Temple's inequality for the Bose–Hubbard model on a wheel with five spokes

The bonds ⟨ij⟩ are 1–2, 1–5, 1–6, 2–3, 2–6, 3–4, 3–6, 4–5, 4–6, 5–6. N bosons have H = −Σ t(bᵢ†bⱼ + bⱼ†bᵢ) + Σ U nᵢ(nᵢ − 1)/2. Enclose the lowest eigenvalue E₀ for
  (a) N = 3; t = 2; U = 3
  (b) N = 3; t = 1; U = 3

Bounds on energies and overlaps are rounded outwards (lower ones down, upper ones up). Percentages come from the rounded numbers as printed.

(a) Use the symmetric wavefunction ψ of the N positions, labelled by the sites' occupations. A hop from a site with n bosons then carries a factor n. No off-diagonal element is positive, so by Perron–Frobenius some ground state is nonnegative and has every symmetry. Up to the site permutations (1 2 3 4 5) and (1 2)(3 5), the amplitudes (with their weights) are ψ₁ on 300000 (5), ψ₂ on 210000 (30), ψ₃ on 201000 (30), ψ₄ on 200001 (15), ψ₅ on 111000 (30), ψ₆ on 110100 (30), ψ₇ on 110001 (30), ψ₈ on 101001 (30), ψ₉ on 100002 (15), ψ₁₀ on 000003 (1). The weight w counts the configurations that share an amplitude, times N!/Π nᵢ!. H is symmetric for the squared norm Σ wψ², and ⟨H⟩ = Σ wψ(Hψ)/Σ wψ². On the amplitudes, H acts as
  (Hψ)₁ = 9ψ₁ − 12ψ₂ − 6ψ₄
  (Hψ)₂ = −2ψ₁ − ψ₂ − 2ψ₃ − 2ψ₄ − 4ψ₅ − 4ψ₇
  (Hψ)₃ = −2ψ₂ + ψ₃ − 2ψ₄ − 4ψ₅ − 4ψ₆ − 4ψ₈
  (Hψ)₄ = −2ψ₁ − 4ψ₂ − 4ψ₃ + 3ψ₄ − 8ψ₇ − 4ψ₉
  (Hψ)₅ = −4ψ₂ − 4ψ₃ − 4ψ₆ − 4ψ₇ − 2ψ₈
  (Hψ)₆ = −4ψ₃ − 4ψ₅ − 4ψ₆ − 2ψ₇ − 4ψ₈
  (Hψ)₇ = −4ψ₂ − 4ψ₄ − 4ψ₅ − 2ψ₆ − 4ψ₈ − 4ψ₉
  (Hψ)₈ = −4ψ₃ − 2ψ₅ − 4ψ₆ − 4ψ₇ − 4ψ₈ − 4ψ₉
  (Hψ)₉ = −4ψ₄ − 8ψ₇ − 8ψ₈ − ψ₉ − 2ψ₁₀
  (Hψ)₁₀ = −30ψ₉ + 9ψ₁₀

Delete row and column 7. What is left maps (3, 3, 4, 3, 4, 5, 5, 4, 5) to (−27, −39, −64, −41, −58, −72, −80, −66, −75), so none of its levels is below the smallest entry-by-entry ratio of the second vector to the first (Barta). By interlacing, the second level of these equations is at least β = −33/2. Then ⟨(H − E₀)(H − β)⟩ ≥ 0 gives E₀ ≥ ⟨H⟩ − σ²/(β − ⟨H⟩), for a state of variance σ² with ⟨H⟩ < β (Temple), while E₀ ≤ ⟨H⟩.

ψ = (1, 2, 2, 3, 2, 2, 3, 3, 4, 4) has Hψ = (−33, −34, −36, −49, −42, −42, −60, −60, −72, −84), and
  ⟨ψ|ψ⟩ = 5 + 120 + 120 + 135 + 120 + 120 + 270 + 270 + 240 + 16 = 1416
  ⟨ψ|Hψ⟩ = −165 − 2040 − 2160 − 2205 − 2520 − 2520 − 5400 − 5400 − 4320 − 336 = −27066
  ⟨Hψ|Hψ⟩ = 5445 + 34680 + 38880 + 36015 + 52920 + 52920 + 108000 + 108000 + 77760 + 7056 = 521676
So ⟨H⟩ = −27066/1416 = −4511/236 ≤ −19.1144 and σ² = 521676/1416 − (27066/1416)² ≈ 3.0547. In terms of the three sums, Temple's bound is (β⟨ψ|Hψ⟩ − ⟨Hψ|Hψ⟩)/(β⟨ψ|ψ⟩ − ⟨ψ|Hψ⟩), so E₀ ≥ [−(33/2)·(−27066) − 521676]/[−(33/2)·1416 + 27066] ≥ −20.2829.

ψ = (5, 7, 8, 10, 9, 9, 12, 13, 15, 16) has Hψ = (−99, −137, −150, −196, −170, −180, −234, −246, −287, −306), and
  ⟨ψ|ψ⟩ = 125 + 1470 + 1920 + 1500 + 2430 + 2430 + 4320 + 5070 + 3375 + 256 = 22896
  ⟨ψ|Hψ⟩ = −2475 − 28770 − 36000 − 29400 − 45900 − 48600 − 84240 − 95940 − 64575 − 4896 = −440796
  ⟨Hψ|Hψ⟩ = 49005 + 563070 + 675000 + 576240 + 867000 + 972000 + 1642680 + 1815480 + 1235535 + 93636 = 8489646
So ⟨H⟩ = −440796/22896 ≤ −19.2520 and σ² = 8489646/22896 − (440796/22896)² ≈ 0.1484. Then E₀ ≥ [−(33/2)·(−440796) − 8489646]/[−(33/2)·22896 + 440796] ≥ −19.3061. This state's squared overlap with the ground state is at least (β − ⟨H⟩)/(β − E₀) (Eckart), and so by the lower bound at least 0.980.

Hence −19.3061 ≤ E₀ ≤ −19.2520, a gap of 0.28% of the trial energy's depth below the best unsymmetrized configuration (at 0). Numerically (uncertified) E₀ ≈ −19.2595, so the lower bound has 86% of the slack.

(b) Now
  (Hψ)₁ = 9ψ₁ − 6ψ₂ − 3ψ₄
  (Hψ)₂ = −ψ₁ + ψ₂ − ψ₃ − ψ₄ − 2ψ₅ − 2ψ₇
  (Hψ)₃ = −ψ₂ + 2ψ₃ − ψ₄ − 2ψ₅ − 2ψ₆ − 2ψ₈
  (Hψ)₄ = −ψ₁ − 2ψ₂ − 2ψ₃ + 3ψ₄ − 4ψ₇ − 2ψ₉
  (Hψ)₅ = −2ψ₂ − 2ψ₃ − 2ψ₆ − 2ψ₇ − ψ₈
  (Hψ)₆ = −2ψ₃ − 2ψ₅ − 2ψ₆ − ψ₇ − 2ψ₈
  (Hψ)₇ = −2ψ₂ − 2ψ₄ − 2ψ₅ − ψ₆ − 2ψ₈ − 2ψ₉
  (Hψ)₈ = −2ψ₃ − ψ₅ − 2ψ₆ − 2ψ₇ − 2ψ₈ − 2ψ₉
  (Hψ)₉ = −2ψ₄ − 4ψ₇ − 4ψ₈ + ψ₉ − ψ₁₀
  (Hψ)₁₀ = −15ψ₉ + 9ψ₁₀

Delete row and column 7. What is left maps (2, 2, 3, 2, 3, 4, 5, 4, 4) to (0, −11, −22, −14, −23, −30, −35, −24, −24), so β = −23/3.

ψ = (1, 2, 2, 3, 3, 3, 4, 4, 4, 3) has Hψ = (−12, −18, −21, −24, −26, −28, −35, −37, −37, −33), and
  ⟨ψ|ψ⟩ = 5 + 120 + 120 + 135 + 270 + 270 + 480 + 480 + 240 + 9 = 2129
  ⟨ψ|Hψ⟩ = −60 − 1080 − 1260 − 1080 − 2340 − 2520 − 4200 − 4440 − 2220 − 99 = −19299
  ⟨Hψ|Hψ⟩ = 720 + 9720 + 13230 + 8640 + 20280 + 23520 + 36750 + 41070 + 20535 + 1089 = 175554
So ⟨H⟩ = −19299/2129 ≤ −9.0648 and σ² = 175554/2129 − (19299/2129)² ≈ 0.2875. Then E₀ ≥ [−(23/3)·(−19299) − 175554]/[−(23/3)·2129 + 19299] ≥ −9.2705.

ψ = (4, 7, 8, 9, 10, 11, 13, 14, 14, 12) has Hψ = (−33, −60, −70, −87, −92, −99, −119, −130, −124, −102), and
  ⟨ψ|ψ⟩ = 80 + 1470 + 1920 + 1215 + 3000 + 3630 + 5070 + 5880 + 2940 + 144 = 25349
  ⟨ψ|Hψ⟩ = −660 − 12600 − 16800 − 11745 − 27600 − 32670 − 46410 − 54600 − 26040 − 1224 = −230349
  ⟨Hψ|Hψ⟩ = 5445 + 108000 + 147000 + 113535 + 253920 + 294030 + 424830 + 507000 + 230640 + 10404 = 2094804
So ⟨H⟩ = −230349/25349 ≤ −9.0871 and σ² = 2094804/25349 − (230349/25349)² ≈ 0.0631. Then E₀ ≥ [−(23/3)·(−230349) − 2094804]/[−(23/3)·25349 + 230349] ≥ −9.1316. This state's squared overlap with the ground state is at least 0.969.

Hence −9.1316 ≤ E₀ ≤ −9.0871, a gap of 0.49% of the trial energy's depth below the best unsymmetrized configuration (at 0). Numerically E₀ ≈ −9.0921, so the lower bound has 89% of the slack.